Casimir bounds for Mn₁₄ as a polyhedron of 12 quadrilaterals

Sites 1, 2, 3, 7, 11 are Mn³⁺ (s = 2); sites 4, 5, 6, 8, 9, 10, 12, 13, 14 are Mn⁴⁺ (s = 3/2). H = Σ J Sᵢ·Sⱼ over 24 bonds (model values, cm⁻¹):
J = 60 on 10–11, 11–12, 11–14
J = 30 on 1–4, 3–6, 7–8
J = 20 on the path 1–2–…–7, 1–8, 2–7, 4–13, 5–10, 5–14, 6–9, 8–9, 8–13, 9–10, 9–12, 12–13, 13–14
Bound E₀, the lowest of its 8.2×10⁸ energies, by splitting H into solvable pieces.

Bounds, including those in the coupled state's steps, are rounded outwards (lower ones down, upper ones up). Gaps, the slack and its shares come from the printed numbers.

If H is a sum of pieces, E₀ is at least the sum of their lowest eigenvalues. S(A) sums the spins on the sites A, so S(A)² = Σ s(s+1) + 2Σ Sᵢ·Sⱼ. Two such spins of sizes a and b, coupled to c (written a ⊗ b → c), have S(A)·S(B) = [c(c+1) − a(a+1) − b(b+1)]/2. Images are under the 3 symmetries generated by (1 3 7)(4 6 8)(5 9 13)(10 12 14).

Minimizing each bond, E₀ ≥ −3×20×2×(2 + 1) − 3×30×(3/2)×(2 + 1) − 3×20×(3/2)×(2 + 1) − 12×20×(3/2)×(3/2 + 1) − 3×60×(3/2)×(2 + 1) = −2745. That would need S₄·S(1,3,5,13) = −2×4.5 − 2×3.75 = −16.5, below its minimum −12.

A star is a site with some of its neighbours. A linear program shares the couplings among stars:
  20 S₄·S(1,3,5,13) ≥ −20×(3/2)×(7 + 1) = −240; likewise S₆·S(3,5,7,9) and S₈·S(1,7,9,13)
  10 S₂·S(1,3,7) ≥ −10×2×(6 + 1) = −140
  20 S₁₀·S(5,9,11) ≥ −20×(3/2)×(5 + 1) = −180; likewise S₁₂·S(9,11,13) and S₁₄·S(5,11,13)
  40 S₁₁·S(10,12,14) ≥ −40×2×(9/2 + 1) = −440
  10 S₁·S(2,4) ≥ −10×2×(7/2 + 1) = −90; likewise S₃·S(2,6) and S₇·S(2,8)
Pairs in several pieces get their full J: 2×10 = 20 on 1–2; 20 + 10 = 30 on 1–4; 40 + 20 = 60 on 10–11 (and pairs equivalent by symmetry). So E₀ ≥ −3×240 − 140 − 3×180 − 440 − 3×90 = −2110. Bicliques such as S(1,3)·S(2,4) gain nothing.

Any state's mean energy bounds E₀ from above. A collinear state with 2, 4, 6, 8, 10, 12, 14 down satisfies every bond and gives −3×180 − 3×90 − 3×80 − 3×60 − 12×45 = −1770. In a coupled state Sᵢ acts as gᵢS(A) (projection theorem), with g = 1 at first. Joining A to B adds the energy K times the product S(A)·S(B), where K = Σ J gᵢgⱼ over the bonds between them:
  Align S(3,5,7,9) to 7: g = 3/14 for s = 3/2 and 2/7 for s = 2.
  Align S(4,8) to 3: g = 1/2.
  Align S(10,12,14) to 9/2: g = 1/3.
  S(10,12,14) with S₁₁, 9/2 ⊗ 2 → 5/2: product (8.75 − 24.75 − 6)/2 = −11, K = 3×60×(1/3) = 60, energy −660; g scales by (24.75 − 11)/8.75 = 11/7 and −4/7.
  S(3,5,7,9) with S₆, 7 ⊗ 3/2 → 11/2: product (35.75 − 56 − 3.75)/2 = −12, K = 30×(2/7) + 2×20×(3/14) + 20×(2/7) = 160/7, energy −1920/7; g scales by (56 − 12)/35.75 = 16/13 and −3/13.
  S₁ with S(3,5,6,7,9), 2 ⊗ 11/2 → 15/2: product (63.75 − 6 − 35.75)/2 = 11, K = 0, energy 0; g scales by (6 + 11)/63.75 = 4/15 and 11/15.
  S(1,3,5,6,7,9) with S₂, 15/2 ⊗ 2 → 11/2: product (35.75 − 63.75 − 6)/2 = −17, K = 20×(4/15) + 2×20×(352/1365) = 1424/91, energy −24208/91; g scales by (63.75 − 17)/35.75 = 17/13 and −4/13.
  S(1,2,3,5,6,7,9) with S₁₃, 11/2 ⊗ 3/2 → 7: product (56 − 35.75 − 3.75)/2 = 8.25, K = 0, energy 0; g scales by (35.75 + 8.25)/56 = 11/14 and 3/14.
  S(4,8) with S(10,11,12,14), 3 ⊗ 5/2 → 11/2: product (35.75 − 12 − 8.75)/2 = 7.5, K = 0, energy 0; g scales by (12 + 7.5)/35.75 = 6/11 and 5/11.
  S(1,2,3,5,6,7,9,13) with S(4,8,10,11,12,14), 7 ⊗ 11/2 → 3/2: product (3.75 − 56 − 35.75)/2 = −44, K > 17.680, energy < −777.9.
So E₀ ≤ −660 − 1920/7 − 24208/91 − 777.9 < −1978.2, with S = 3/2.

method | certified E₀ | relative gap to −2033.0
24 bonds | ≥ −2745.0 | 35%
+ 98 stars | ≥ −2110.0 | 3.8%
+ 12 bicliques | ≥ −2110.0 | 3.8%
+ mixtures of S(A)², S(B)², S(A)·S(B) on pairs, ≤ 6 connected sites, stars or bicliques (0.7 s) | ≥ −2110.0 | 3.8%
SDP, ⟨O†O⟩ ≥ 0 for O linear in the spins (31 moments, <0.1 s) | ≥ −2825.4 | 39%
SDP, O quadratic (1427 moments, 5 s) | ≥ −2037.2 | 0.21%
collinear | ≤ −1770.0 | 13%
coupled | ≤ −1978.2 | 2.7%
matrix-product state (80 multiplets kept, S = 3/2, 3 s) | ≤ −2033.0 | 0

Uncertified ⟨Sᵢ·Sⱼ⟩, averaged over images, in the matrix-product state (coupled state in brackets): −4.58 (−4.43) on 1–2, −3.56 (−3.30) on 1–4, −3.27 (−3.30) on 1–8, −2.41 (−2.51) on 4–5, −2.41 (−2.51) on 4–13, −2.49 (−2.14) on 5–10, −2.49 (−2.14) on 5–14, −3.63 (−3.67) on 10–11. The last split's slack, −2033 + 2110 = 77, divides among its pieces by how far their means in that state (from unrounded correlations) exceed their minima:
piece | mean | minimum | share with images
10 S₁·S(2,4) | −81.3 | −90 | 34%
20 S₁₀·S(5,9,11) | −172.3 | −180 | 30%
20 S₄·S(1,3,5,13) | −233.0 | −240 | 27%
40 S₁₁·S(10,12,14) | −435.6 | −440 | 6%
10 S₂·S(1,3,7) | −137.3 | −140 | 4%
Rounding makes the shares total 101%.